Closed-form bounds for a C₂₃H₁₇ radical with four hexagons in the Hubbard model

The molecule is C₂₃H₁₇, with the SMILES [CH2]c1ccc2cc3cccc(C=Cc4ccccc4)c3cc2c1. Its 23 carbons, numbered in that order, have one π orbital each, and the 26 bonds are 1–2–…–19, 20–21–22–23, 2–23, 5–22, 7–20, 11–20 and 14–19. The Hamiltonian is H = −t Σ hᵢⱼ + U Σ nᵢ↑nᵢ↓, where hᵢⱼ = Σσ (c†ᵢσ cⱼσ + h.c.) hops along a bond. Here t = 1 and U = 8, so energies are in units of t.

We bracket E₀, the lowest energy of this finite lattice model with 23 π electrons, from the bond graph and its spectrum. Working figures are rounded, while bounds come from interval arithmetic.

Bounds are rounded outwards (lower ones down, upper ones up), and working figures to the nearest. Gaps and percentages come from the printed bounds, and a percentage after “at least” is rounded down.

The graph is bipartite, with the 12 atoms 1, 3, 5, 7, 9, 11, 13, 15, 17, 19, 21 and 23 on one sublattice and 11 on the other, so by Lieb's theorem the ground state has spin 1/2. Its adjacency matrix A has one zero eigenvalue, and the others are ±x, where y = x² solves y¹¹ − 26y¹⁰ + 289y⁹ − … − 143 = 0. So x = 2.45926, 2.17951, 2.07738, 1.66232, 1.48818, 1.36432, 1.15008, 1.05651, 1, 0.67703 and 0.38680. Dropping the repulsion gives E₀ ≥ −2Σx ≥ −31.003.

At half filling the repulsion equals 4Σ(nᵢ − 1)². Give each atom all of its repulsion and half of each hop. Its d neighbours act as one orbital with hopping √d/2, so that star's lowest energy is 2 − √(4 + d). With one of degree 1, 15 of degree 2 and seven of degree 3, E₀ ≥ −0.2361 − 15×0.4495 − 7×0.6458 = −11.4992.

Langer and Mattis's bound splits H − 46 by spin, into two copies of Tσ + 2Σsᵢ(nᵢσ − ½), where Tσ is one spin's hopping and sᵢ = 2nᵢ,−σ − 1 = ±1 is conserved. With s the diagonal matrix of those signs, each is at least −½tr√(A² + 4 − 2(As + sA)). Changing sign on one sublattice reverses only the last term, so by concavity it can be dropped:
E₀ ≥ 46 − tr√(A² + 4) ≈ 46 − 2(3.1699 + 2.9581 + 2.8837 + 2.6006 + 2.4929 + 2.4210 + 2.3071 + 2.2619 + 2.2361 + 2.1115 + 2.0371) − 2 = −10.9598, and the certified bound is E₀ ≥ −10.960.

Counting closed walks avoids the eigenvalues. From tr A² = 52, Jensen's inequality gives E₀ ≥ 46 − 23√(52/23 + 4) ≥ −11.550. The graph has 26 bonds, 36 two-bond paths, 48 three-bond paths, seven three-armed stars and four 6-cycles, so tr A⁴ = 2×26 + 4×36 = 196 and tr A⁶ = 2×26 + 12×36 + 6×48 + 12×7 + 12×4 = 904. The Gauss rule with these moments of y = x² has nodes at the roots of 451y² − 2650y + 2148, 0.971 and 4.905, with weights 15.459 and 7.541. It can only overestimate √(y + 4), whose fourth derivative is negative, so E₀ ≥ −10.971, which recovers 98% of the 0.590 that Jensen lost.

For upper bounds, let the two spins fill the negative levels of −A with opposite staggered potentials ±Δ. At Δ = 3.7, with ω = √(x² + Δ²), each eigenvalue ±x contributes −x²/ω to the hopping energy and Δ/ω to the total staggered moment.

x | eigenvalues | ω | x²/ω | Δ/ω
2.45926 | 2 | 4.44274 | 1.36131 | 0.83282
2.17951 | 2 | 4.29421 | 1.10620 | 0.86163
2.07738 | 2 | 4.24329 | 1.01702 | 0.87196
1.66232 | 2 | 4.05627 | 0.68124 | 0.91217
1.48818 | 2 | 3.98807 | 0.55533 | 0.92777
1.36432 | 2 | 3.94352 | 0.47201 | 0.93825
1.15008 | 2 | 3.87462 | 0.34137 | 0.95493
1.05651 | 2 | 3.84788 | 0.29009 | 0.96157
1.00000 | 2 | 3.83275 | 0.26091 | 0.96536
0.67703 | 2 | 3.76143 | 0.12186 | 0.98367
0.38680 | 2 | 3.72016 | 0.04022 | 0.99458
0.00000 | 1 | 3.70000 | 0.00000 | 1.00000

The hopping energy is −12.49512, and the moment per atom is m = 0.930844. Each atom's double occupancy is (1 − mᵢ²)/4, and uneven moments only lower the total, so this spin-density wave's repulsion is at most 46(1 − m²) ≈ 6.14235, and E₀ ≤ −6.352. A self-consistent unrestricted determinant reaches −6.363, with |n↑ − n↓| = 0.97 (1), 0.94 (3, 4, 6, 8, 9, 10, 12, 13, 15, 16, 17, 18, 19, 21, 23) and 0.91 (2, 5, 7, 11, 14, 20, 22) on the atoms in brackets.

A product of singlets puts the six-electron ground state on the hexagons {2, 3, 4, 5, 22, 23}, {7, 8, 9, 10, 11, 20} and {14, 15, 16, 17, 18, 19} (at most −2.0481 each) and the two-electron one on 12–13 (4 − √20 = −0.4721), and leaves one electron on each of atoms 1, 6 and 21. The other seven bonds average to zero, so E₀ ≤ −6.616.

With the product of singlets, −10.960 ≤ E₀ ≤ −6.616, a gap of 66% of that state's binding energy from separate atoms. A matrix-product state of bond dimension 200 reaches −8.204, so at least 36% of that gap is on the upper side. Redoing the closed-form constructions at other U gives:

U | E₀ ≥ | ≤ spin-density wave | ≤ product of singlets | gap to the best of these
0.5 | −28.412 | −28.133 | −23.591 | 0.99%
1 | −26.122 | −25.271 | −21.364 | 3.4%
2 | −22.313 | −19.649 | −17.464 | 14%
4 | −16.912 | −11.944 | −11.834 | 42%
16 | −6.164 | −3.230 | −3.427 | 80%